A lower bound on the ³P° energy of Mn²¹⁺, starting from three moments of the distance between electrons

In Mn²¹⁺, N = 4 electrons move around a fixed nucleus of charge Z = 25. In atomic units their nonrelativistic Hamiltonian is H = Σ h_i + Σ 1/r_ij, with h = −½∇² − Z/r and the second sum over the 6 pairs. We bound E, the lowest energy with total spin S = 1, orbital angular momentum L = 1 and odd parity, in the continuum and not just in a basis set. H conserves those and the z components of S and L, so we fix them all. States and levels of H always mean those of this sector. Working is shown rounded, but the final bounds have been verified in interval arithmetic from the exact integrals. Bounds on E are rounded outwards, and the windows between them come from the printed numbers. Some other working uses unrounded values, so its last digits may not match, and a number printed as zero may only be small.

Shells and pairs
The levels of h are −Z²/2n², which is −312.5 for the K shell (1s) and −78.125 for the L shell (2s and 2p). Call everything orthogonal to them external, or X. There h ≥ −Z²/18 = −34.72. The lowest occupation of the shells is K²L², with a one-electron energy of −(5/4)Z² = −781.25. Its only ³P° term comes from the configuration 1s² 2s 2p.

The mean of any function of r₁₂ in a pair state is a combination of the direct and exchange radial integrals F^k and G^k of its k-th Legendre component. For Z = 1 these are:
integral | r₁₂ | 1/r₁₂ | 1/r₁₂²
F⁰(1s,1s) | 35/16 | 5/8 | 2/3
F⁰(1s,2s) | 1007/162 | 17/81 | 0.09007
G⁰(1s,2s) | −896/19683 | 16/729 | 512/10935
F⁰(1s,2p) | 2549/486 | 59/243 | 0.08833
G¹(1s,2p) | −896/2187 | 112/2187 | 256/3645
F⁰(2s,2p) | 2001/256 | 83/512 | 17/420
G¹(2s,2p) | −837/256 | 45/512 | 3/56

They scale as 1/Z, Z and Z². Here are the pair states at Z = 25, with the mean number of pairs that the ³P° term has in each.
pair | number | integrals | ⟨r₁₂⟩ | ⟨1/r₁₂⟩ | ⟨1/r₁₂²⟩
1s² ¹S | 1 | F⁰ | 0.08750 | 15.62 | 416.7
1s2s ¹S | 1/2 | F⁰ + G⁰ | 0.2468 | 5.796 | 85.56
1s2s ³S | 3/2 | F⁰ − G⁰ | 0.2505 | 4.698 | 27.03
1s2p ¹P° | 1/2 | F⁰ + (1/3)G¹ | 0.2043 | 6.497 | 69.84
1s2p ³P° | 3/2 | F⁰ − (1/3)G¹ | 0.2153 | 5.643 | 40.57
2s2p ³P° | 1 | F⁰ − (1/3)G¹ | 0.3563 | 3.320 | 14.14

The upper bound
Summed over the pairs, the repulsion is 15.62 + (1/2)·5.796 + (3/2)·4.698 + (1/2)·6.497 + (3/2)·5.643 + 3.320 = 40.60, so the hydrogenic state has the energy −740.65. With Z − q in place of Z in its orbitals, it has −(5/4)(Z² − q²) + 1.624(Z − q). That is least at q = 0.650, and gives E ≤ −741.17. Hydrogenic orbitals with the separate charges 24.7 for 1s, 23.8 for 2s and 23 for 2p, made orthogonal in order of n, give E ≤ −741.53.

A first lower bound
Bazley's inequality says that 1/r₁₂ ≥ Π(Π r₁₂ Π)⁻¹Π for any projector Π on pair states. For each pair we may choose Π according to where the other electrons are, since that commutes with everything that acts on the pair. Take Π to project on the KK, KL or LL pair states, whichever makes the number of K electrons 2. The resulting Hamiltonian conserves the occupation of the shells. With two K electrons, each pair within the K and L shells keeps a repulsion of 1/⟨r₁₂⟩. All other pairs keep nothing.

In K²L² the repulsion kept is 11.43 + (1/2)·4.052 + (3/2)·3.993 + (1/2)·4.894 + (3/2)·4.646 + 2.807 = 31.67, which gives an energy of −749.58. In K²LX, the K and L electrons must have spin 1/2. Of such terms, 1s² 2s ²S keeps the least repulsion, 11.43 + (1/2)·4.052 + (3/2)·3.993 = 19.44. In the same way, each other occupation that occurs in the sector has a floor under its energy.
occupation | one-electron energy ≥ | lowest term | repulsion kept | floor
K²LX | −737.85 | 1s² 2s ²S | 19.44 | −718.40
K²X² | −694.44 | 1s² ¹S | 11.43 | −683.02
KL³ | −546.88 | – | 0 | −546.88
KL²X | −503.47 | – | 0 | −503.47
KLX² | −460.07 | – | 0 | −460.07
L⁴ | −312.50 | – | 0 | −312.50
L³X | −269.10 | – | 0 | −269.10
L²X² | −225.69 | – | 0 | −225.69
Of the remaining occupations that symmetry doesn't rule out, KX³ has the lowest floor, −416.67.
Every floor is higher, so E ≥ −749.59.

Spending the spare energy
The other occupations have energy to spare, and we can trade it for more repulsion in the lowest one. Write V = 1/r₁₂, W = Π(Π r₁₂ Π)⁻¹Π and Q = 1 − Π. Bazley's inequality loses Δ = ΠVΠ − W. For any operator Y, expanding (1 − r₁₂Y)†V(1 − r₁₂Y) ≥ 0 gives V ≥ Y + Y† − Y†r₁₂Y. With Y = (1 − τ)W + τVΠ, that is V ≥ ΠVΠ − (1 − τ)²Δ + τ(QVΠ + ΠVQ). The last term takes the pair out of Π, and we remove it by completing a square with any κ > 0:
V ≥ ΠVΠ − (1 − τ)²Δ − τ²σ²/κ − κQ, where σ² = ΠV²Π − (ΠVΠ)².
The best τ is Δκ/(Δκ + σ²), which recovers τΔ. In return, a pair that is outside Π now attracts with strength κ. We use this only where the other electrons' shells are those of K²L² less a pair in Π, with its own κ and τ for KK, KL and LL pairs, and keep Bazley's inequality elsewhere.

For example, 1s2p ³P° has Δ = 5.643 − 1/0.2153 = 0.998 and σ² = 40.57 − 5.643² = 8.73. For small κ a class of pairs recovers about κΔ²/σ². Q can be divided as well. Let a pair with both electrons external pay κ′ in place of κ. If σ′² is the share of σ² that comes from such states, then σ²/κ becomes (σ² − σ′²)/κ + σ′²/κ′. Finding σ′² takes further exact integrals, beyond the three moments. Summed over the pairs:
pairs | Δ | σ² | σ′² | Δ²/σ²
KK | 4.20 | 173 | 120 | 0.10
KL | 4.23 | 60.3 | 22.3 | 0.30
LL | 0.513 | 3.11 | 0.995 | 0.085

Each other occupation pays for every pair whose removal leaves the same shells as removing a pair from K²L². Its spare energy, the height of its floor above −749.58, has to cover both that payment and the gain in the bound.
occupation | spare energy | payment
K²LX | 31.18 | 2κ_KL + κ_LL
K²X² | 66.57 | κ′_LL
KL³ | 202.7 | 3κ_KK + 3κ_KL
KL²X | 246.1 | κ_KK + 2κ_KL
KLX² | 289.5 | κ′_KL
L⁴ | 437.1 | 6κ_KK
L³X | 480.5 | 3κ_KK
L²X² | 523.9 | κ′_KK

The occupation with the least to spare for each payment is K²LX. A unit of its spare energy buys at first 0.30/2 = 0.15 from KL pairs or 0.085 from LL pairs, if κ′ = κ. It pays nothing for KK pairs, so only the other occupations limit κ_KK. We optimize the prices in several forms, to two digits, and note which occupation has the least left over.
form | κ_KK | κ_KL | κ_LL | κ′_KK | κ′_KL | κ′_LL | least left over | gain
all equal | 9.4 | 9.4 | 9.4 | 9.4 | 9.4 | 9.4 | K²LX | 2.77
only KK pairs | 66 | 0 | 0 | 66 | 0 | 0 | KL³ | 2.59
only KK and KL pairs | 53 | 13 | 0 | 53 | 13 | 0 | KL³ | 4.38
only KK and LL pairs | 66 | 0 | 28 | 66 | 0 | 28 | K²LX | 3.01
κ′ = κ in each class | 55 | 11 | 3.4 | 55 | 11 | 3.4 | KL³ | 4.43
all free | 54 | 11 | 3.1 | 510 | 280 | 60 | K²LX | 5.78

The proof
KK pairs: σ²/κ is 52.8/54 + 120/510 = 1.21, so take τ = 0.78 ≈ 4.20/(4.20 + 1.21). The loss is 0.22²·4.20 + 0.78²·1.21 = 0.941.
KL pairs: σ²/κ is 38.0/11 + 22.3/280 = 3.54, so take τ = 0.54 ≈ 4.23/(4.23 + 3.54). The loss is 0.46²·4.23 + 0.54²·3.54 = 1.93.
LL pairs: σ²/κ is 2.12/3.1 + 0.995/60 = 0.700, so take τ = 0.42 ≈ 0.513/(0.513 + 0.700). The loss is 0.58²·0.513 + 0.42²·0.700 = 0.296.
So K²L² keeps a repulsion of 40.60 − 3.16 = 37.44, for an energy of −743.81. After paying, the lowest other floors are −718.40 − 2·11 − 3.1 = −743.50 for K²LX, −683.02 − 60 = −743.02 for K²X² and −546.88 − 3·54 − 3·11 = −741.88 for KL³.

Result
−743.81 ≤ E ≤ −741.53. The window of 2.28 is 5.6% of the hydrogenic state's repulsion, where Bazley's inequality alone left 8.06.